¹⁸⁸Pb in the i13/2–p3/2–f5/2–p1/2 shell model with a surface delta force, spin 3

¹⁸⁸Pb is modelled as six neutrons outside an inert ¹⁸²Pb core, in the finite basis of the orbits 0i13/2, 2p3/2, 1f5/2 and 2p1/2 at ε = 0, 0.7, 1 and 1.6 MeV. They interact only through the surface delta force −4πA δ(Ω₁₂), with all radial integrals set to 1 and A = 0.15 MeV. Bound E, the lowest of the 768 levels with spin I = 3 and either parity.

Bounds are rounded outwards (lower ones down, upper ones up). Gaps come from the printed numbers, and each set of other percentages is rounded to sum to 100%, counting any unlisted rest.

Some diagonal elements of the interaction V, in MeV:
i13/2–i13/2, J = 0, 2, 4, 6, 8, 10, 12: −1.05, −0.26, −0.14, −0.09, −0.06, −0.04, −0.02
i13/2–p3/2, J = 5…8: −0.26, 0, −0.09, 0
i13/2–f5/2, J = 4…9: 0, −0.04, 0, −0.09, 0, −0.23
p3/2–p3/2, J = 0, 2: −0.30, −0.06
p3/2–f5/2, J = 1…4: 0, −0.05, 0, −0.17
f5/2–f5/2, J = 0, 2, 4: −0.45, −0.10, −0.04
Between J = 0 pairs in i13/2, p3/2, f5/2, p1/2, V ≈ [−1.05, −0.56, −0.69, −0.40; −0.56, −0.30, −0.37, −0.21; −0.69, −0.37, −0.45, −0.26; −0.40, −0.21, −0.26, −0.15].

Average over all determinants of (i13/2)⁶. Pair counts times means of the unrounded V are 15·(−0.0808) for i13/2–i13/2. With Σε = 0, this centroid, taken without regard to spin, is −1.21.

H is the sum over 15 pairs of V + (ε₁ + ε₂)/5, whose lowest eigenvalues are at least −1.788 (J = 0⁺), −0.547 (J = 2⁺), −0.224 (J = 4⁺) and −0.162 (J = 5⁻). So E ≥ 15·(−1.788) ≥ −26.82. By Yang's bound one pair state holds at most 6·22/(2·26) = 33/13 pairs, so filling the multiplets gives E ≥ (33/13)·(−1.788) + (162/13)·(−0.547) ≥ −11.36.

Minimizing ⟨H⟩ over two-body density matrices that obey necessary conditions gives a lower bound. Coupled to good angular momentum, the matrix has 67 entries, with ⟨I²⟩ = 12 (which fixes the spin only on average). D, Q and G require ⟨O†O⟩ ≥ 0 for O = aa, a†a† and a†a, and T1 and T2 require ⟨O†O + OO†⟩ ≥ 0 for a†a†a† and a†a†a, in blocks labelled by the rank and parity of O. Where a row's optimum clearly violates a block not yet imposed, one is named.
conditions | blocks, largest size | E ≥ | gap | violated eigenvalue | time
D | 15, 6 | −17.06 | 1958% | G(1⁺): −1.0 | 20 ms
DQ | 30, 6 | −17.06 | 1958% | G(1⁺): −1.0 | 30 ms
DG | 35, 9 | −4.23 | 292% | T2(7/2⁺): −0.023 | 50 ms
DQG | 50, 9 | −4.23 | 292% | T2(7/2⁺): −0.023 | 70 ms
+T1 | 80, 16 | −4.23 | 292% | T2(7/2⁺): −0.023 | 0.2 s
+T2 | 115, 50 | −4.19 | 287% | – | 0.8 s
From above, diagonalization in the better parity sector (5,976 states, 1 s) gives −1.98. So −4.19 ≤ E ≤ −1.98 MeV, with the lower bound from the +T2 row, whose own certificate isn't printed. Gaps to that upper bound are shares of 0.77 MeV, the trial state's gain below the centroid.

In the trial state, the DQG certificate's squares make up its gap of 2.25 MeV (G 99%, D 1%). Of its 20 G blocks, these matter most. Listed, from unrounded values, are the lowest eigenvalue at the DQ optimum, the MeV lost if the block is dropped, its squares' value in the trial state, and the main transitions in its leading square.
block | eigenvalue | loss | value | transitions
(1⁺) | −1.01 | 0.25 | 0.01 | 47% f5/2→f5/2, 13% f5/2→p3/2, 12% p1/2→p1/2
(9⁺) | −0.32 | 0.18 | 0.34 | 100% i13/2→i13/2
(3⁺) | −1.01 | 0.11 | 0.32 | 35% f5/2→f5/2, 31% p1/2→f5/2, 16% f5/2→p1/2
(5⁺) | −0.76 | 0.034 | 0.55 | 98% i13/2→i13/2
(4⁻) | −0.51 | 0.032 | 0.11 | 86% f5/2→i13/2, 14% i13/2→f5/2
(6⁻) | −0.59 | 0.027 | 0.15 | 43% p1/2→i13/2, 23% f5/2→i13/2, 21% p3/2→i13/2
(8⁻) | −0.59 | 0.012 | 0.13 | 72% p3/2→i13/2, 17% i13/2→p3/2, 9% f5/2→i13/2
(7⁺) | −0.39 | 0.0066 | 0.47 | 100% i13/2→i13/2

The orbits' occupations (uncertified), and the number of pairs in the fullest J = 0 state:
optimum | i13/2 | p3/2 | f5/2 | p1/2 | pairs
DQ | 3.50 | 1.01 | 1.14 | 0.36 | 10.19
DQG | 5.11 | 0.40 | 0.41 | 0.07 | 2.33
+T1 | 5.11 | 0.40 | 0.41 | 0.07 | 2.33
+T2 | 5.12 | 0.40 | 0.41 | 0.07 | 2.30
diagonalization | 5.64 | 0.16 | 0.16 | 0.03 | 0.50

The lowest level of each of these spins, with the same H, has these two lower bounds and upper bound:
I | DQG | +T2 | E ≤
0 | −4.27 | −4.23 | −4.22
1 | −4.26 | −4.23 | −1.46
2 | −4.25 | −4.21 | −3.06
3 | −4.23 | −4.19 | −1.98
4 | −4.21 | −4.15 | −2.88
5 | −4.19 | −4.10 | −2.51
6 | −4.15 | −4.04 | −2.81
These figures can't order I = 1 against I = 0. Above the I = 0 level, I = 2 lies at 0.01 to 1.17, I = 4 lies at 0.07 to 1.35 and I = 6 lies at 0.18 to 1.42 MeV, and I = 3 and 5 lie above it too. A mixture of the I = 0 and 6 trial states has the same ⟨I²⟩ as I = 3 and an energy of at most −3.81, so no further positivity condition could lift that spin's bound above that energy.